Gap of an XYZ ferromagnet at its factorizing field on the cubic lattice with a site on every edge

Spins ½ sit on the cubic lattice with a site on every edge (each corner site has 6 neighbours; each edge site has 2 neighbours). H sums a term h over the bonds: P + Q, where P projects on |↑↑⟩ − 3|↓↓⟩ and Q on the singlet. Bound the least nonzero level Δ in the limit of large tori.

All bounds are rounded outwards (lower ones down, upper ones up). The percentage width comes from the printed bounds.

In Pauli matrices, h = 1/2 − (2/5)XX′ − (1/10)YY′ − (1/5)(Z + Z′). The two uniform products of |↑⟩ ± (√3/3)|↓⟩ have zero energy, and overlap by 1/2 per site. This H also governs the second moments of a random circuit of Haar gates on sites of dimension 2.

Upper bounds. Call one ground state's spin 0 and the orthogonal spin 1. Then h gives 01 the energy 4/5 and 11 the energy 2/5, with amplitude −1/5 for 01 ↔ 10 and −√3/5 for 01 ↔ 11. Waves of a few flips become orthogonal to both ground states on large tori. One flip spread evenly over all sites costs 3 × 3/5 = 9/5. The normalized uniform waves of one flip on corner sites, one flip on edge sites and two on bonds have the matrix [[24/5,−2√3/5,−3√2/5], [−2√3/5,8/5,−√6/5], [−3√2/5,−√6/5,26/5]], whose lowest level gives Δ ≤ 1.35. The best one-flip Bloch wave found gives Δ ≤ 1.46. Bloch waves of all configurations within 1, 2 moves of one flip (10, 46 per cell, 0.02 s) give 1.35, 1.32, and 94.3% of the best one's weight is on single flips. Allowing up to 4 moves gains nothing in the first 3 digits.

Lower bounds come from H² ≥ γH. In H², products of disjoint bonds are ≥ 0, and adjacent ones obey {h,h′} ≥ −c(h + h′), with c set by the worse parity sector of three spins:
on ↑↑↑, ↓↓↑, ↓↑↓, ↑↓↓: h + h′ = [[2,−3,0,−3], [−3,14,−5,0], [0,−5,10,−5], [−3,0,−5,14]]/10, {h,h′} = [[1,−9,15,−9], [−9,45,−35,17], [15,−35,25,−35], [−9,17,−35,45]]/50, c = 2/5
Also h² = h. So each bond is left with γ = 1 − 6 × 2/5 ≈ −1.4, which proves nothing.

Knabe's argument squares the star of bonds at each site, which counts each adjacent pair once and each h² twice. The star of 6 at corner sites has gap ≥ 0.603 and the star of 2 at edge sites has gap 3/5. Then each bond is left with γ = 0.603 + 3/5 − 1, and Δ ≥ 0.203.
The octagons of bonds have gap ≥ 0.521. Square each instead, with weight 1/4 so that no product is overcounted, correct the count of h², and pay c for the adjacent pairs left over. Then each bond is left with γ = 1 × 0.521 − 4 × 2/5 ≈ −1.1, which proves nothing.

A semidefinite program instead splits H² − γH, sharing out its nearby products and each P and Q among clusters so that every cluster's operator is ≥ 0:
clusters added | shapes so far | unknown weights | Δ ≥ | seconds
three connected sites | 2 | 4 | fails (≈ −1.4) | 0.01
a site with its neighbours and all their mutual bonds | 3 | 7 | 0.211 | 0.1
loops of 8 sites | 4 | 15 | 0.597 | 0.6
all connected sets of 4 | 6 | 27 | 0.597 | 0.7
all connected sets of 5 | 12 | 72 | 0.769 | 0.9
Without the products of disjoint bonds, the last row would give 0.226.

So 0.769 ≤ Δ ≤ 1.32, a width of 42% of the upper bound.